Sums of squares for the gap of a 5-state chain with a matrix-product ground state

On an infinite chain with the states |0⟩, |1⟩, |2⟩, |3⟩, |4⟩, Ω has amplitudes ⋯A(s₁)A(s₂)⋯, where
A(0) = [[0,0,1], [−1,0,0], [0,−1,0]]
A(1) = [[1,0,0], [0,−1,0], [0,0,−2]]
A(2) = [[0,0,1], [1,0,0], [0,1,0]]
A(3) = [[2,0,0], [0,2,0], [0,0,1]]
A(4) = [[0,1,0], [0,0,1], [−1,0,0]]
In H = Σhᵢ, each h = P₁ + 2P₂ + 3P₃ + P₄ acts on 2 adjacent sites. The P's project on the spans of these vectors:
P₁: |00⟩ + |02⟩ + |20⟩ + |22⟩; |00⟩ − |02⟩ + |22⟩ + |41⟩ + |43⟩; |00⟩ + |14⟩ + |20⟩ − |22⟩ + |34⟩; |00⟩ − |14⟩ − |20⟩ − |34⟩ − |41⟩ + |43⟩; |14⟩ + |20⟩ − |22⟩ − |34⟩ − |41⟩ + |43⟩
P₂: |01⟩ + |21⟩ + |30⟩ + |32⟩; |03⟩ − |10⟩ − |12⟩ + |23⟩; |01⟩ + |03⟩ − |30⟩ + |32⟩ + |44⟩; |03⟩ + |10⟩ − |12⟩ + |21⟩ + |44⟩; |03⟩ − |12⟩ − |23⟩ + |32⟩ − |44⟩; |01⟩ + |03⟩ + |10⟩ + |12⟩ + |21⟩ + |23⟩
P₃: |04⟩ − |40⟩; |11⟩ − |33⟩ + 3|42⟩; 2|04⟩ + |11⟩ + |33⟩ + 3|40⟩
P₄: |13⟩ − |31⟩; |13⟩ + 2|24⟩
Bound the bulk gap Δ.

All bounds are rounded outwards (lower ones down, upper ones up). The percentage after “at least” comes from the printed bounds, and is rounded down.

The entries of A(s₁)A(s₂) give the 2-site states that occur in Ω:
(1,1): −|04⟩ + |11⟩ + 2|13⟩ − |24⟩ + 2|31⟩ + 4|33⟩ − |40⟩ + |42⟩
(1,2): −|00⟩ + |02⟩ + |14⟩ − |20⟩ + |22⟩ + 2|34⟩ − |41⟩ + 2|43⟩
(1,3): −2|01⟩ + |03⟩ + |10⟩ + |12⟩ − 2|21⟩ + |23⟩ + 2|30⟩ + 2|32⟩ + |44⟩
(2,1): −|01⟩ − 2|03⟩ + |10⟩ − |12⟩ + |21⟩ + 2|23⟩ − 2|30⟩ + 2|32⟩ − |44⟩
(2,2): −|04⟩ + |11⟩ − 2|13⟩ + |24⟩ − 2|31⟩ + 4|33⟩ − |40⟩ + |42⟩
(2,3): −|00⟩ − |02⟩ − |14⟩ + |20⟩ + |22⟩ + 2|34⟩ − 2|41⟩ + |43⟩
(3,1): |00⟩ − |02⟩ + 2|14⟩ − |20⟩ + |22⟩ − |34⟩ − |41⟩ − 2|43⟩
(3,2): |01⟩ − 2|03⟩ + 2|10⟩ − 2|12⟩ − |21⟩ + 2|23⟩ − |30⟩ + |32⟩ − |44⟩
(3,3): −|04⟩ + 4|11⟩ − 2|13⟩ + |24⟩ − 2|31⟩ + |33⟩ − |40⟩ − |42⟩
They span 9 of 25 dimensions. Products of length 2 span all 3×3 matrices and 3 sites have exactly 9 zero-energy states. So on any longer stretch those differ only by their end indices, and Ω is the infinite chain's only one.

The transfer map E(X) = ΣA(s)XA(s)ᵀ is [[5,1,2], [2,5,1], [1,2,5]] on X₁₁,X₂₂,X₃₃ and [[3,1,0], [2,4,−1], [−1,0,0]] on X₁₂,X₂₃,X₃₁ (likewise transposed). From (x − 8)(x² − 7x + 13)(x³ − 7x² + 10x − 1)² = 0 its top eigenvalue is λ = 8, with left eigenvector L = diag(1, 1, 1) and right R = diag(1, 1, 1). The next in modulus is 5.064, so the correlation length is 2.19.

One site has density matrix [[3,0,−1,0,0], [0,6,0,−2,0], [−1,0,3,0,0], [0,−2,0,9,0], [0,0,0,0,3]]/24. A single mode Σₓe^(ikx)(Oₓ − ⟨O⟩)Ω is orthogonal to Ω, so Δ is at most its energy f/S, where f and S are the Fourier sums over all x of ⟨O₀†HOₓ⟩ and of the connected Cₓ = ⟨O₀†Oₓ⟩. The 9 best distinct bounds from the |s⟩⟨t|, with k the best multiple of π/2 or π/3 for each O:
O | ⟨O⟩ | C₀, C₁, C₂ | f | k | S | Δ ≤
|1⟩⟨0| | 0 | 1/8, −1/192, 7/1536 | 0.167 − 0.0526 cos k | 0 | 41/312 | 0.871
|1⟩⟨1| | 1/4 | 3/16, 1/32, 7/512 | 0.334 + 0.00368 cos k | 0 | 33/112 | 1.15
|1⟩⟨2| | 0 | 1/8, −1/192, −1/512 | 0.167 − 0.0575 cos k | 0 | 9/88 | 1.08
|1⟩⟨3| | −1/12 | 53/144, 1/18, 7/288 | 0.5007 − 0.1531 cos k | 0 | 563/1008 | 0.623
|1⟩⟨4| | 0 | 1/8, −1/192, 1/256 | 0.167 − 0.0526 cos k | 0 | 157/1144 | 0.834
|3⟩⟨0| | 0 | 1/8, 1/24, 11/512 | 0.1765 + 0.02168 cos k | 0 | 0.3214 | 0.617
|3⟩⟨1| | −1/12 | 35/144, 1/18, 7/288 | 0.3715 − 0.01799 cos k | 0 | 437/1008 | 0.816
|3⟩⟨2| | 0 | 1/8, 1/24, 23/1536 | 0.17646 + 0.032861 cos k | 0 | 995/3432 | 0.722
|3⟩⟨4| | 0 | 1/8, 1/24, 3/128 | 0.176 + 0.0217 cos k | 0 | 0.335 | 0.591
Optimizing a plane wave of one tensor B that replaces the A's on 1, 2, 3 sites (36, 180, 900 parameters, 7 s) gives Δ ≤ 0.0965, 0.0784, 0.0748 at k = 0.

Lower bounds. Let εₘ be the least nonzero level of m consecutive terms with open ends. Terms more than 1 apart commute, so their products are ≥ 0, and ‖h‖ ≤ 3. Squaring the block and adding its translates, as Knabe did, then gives Δ ≥ (mεₘ − 3)/(m − 1), which no length below makes positive. More flexibly, a semidefinite program makes Σᵢⱼhᵢhⱼ/(m − |i − j|) − γΣhᵢ/m + Y⊗1 − 1⊗Y ≥ 0 on the block, where Y acts on the excited states of m − 1 terms, within each class of strings that they connect. Over all translates Y cancels and only distant products are missing, so H² ≥ γH and Δ ≥ γ.
m | largest matrix | εₘ ≥ | unknowns in Y | γ | seconds
2 | 42 | 0.0991 | 45 | fails (≈ −1.2) | 0.08
3 | 209 | 0.1060 | 2301 | fails (≈ −0.039) | 6

So Δ ≤ 0.0748, and none of these lower bounds is positive. The level ε₃ exceeds Δ by at least 41%. A ring of 6 sites has gap 0.0873 (uncertified), but these bounds are for the infinite chain.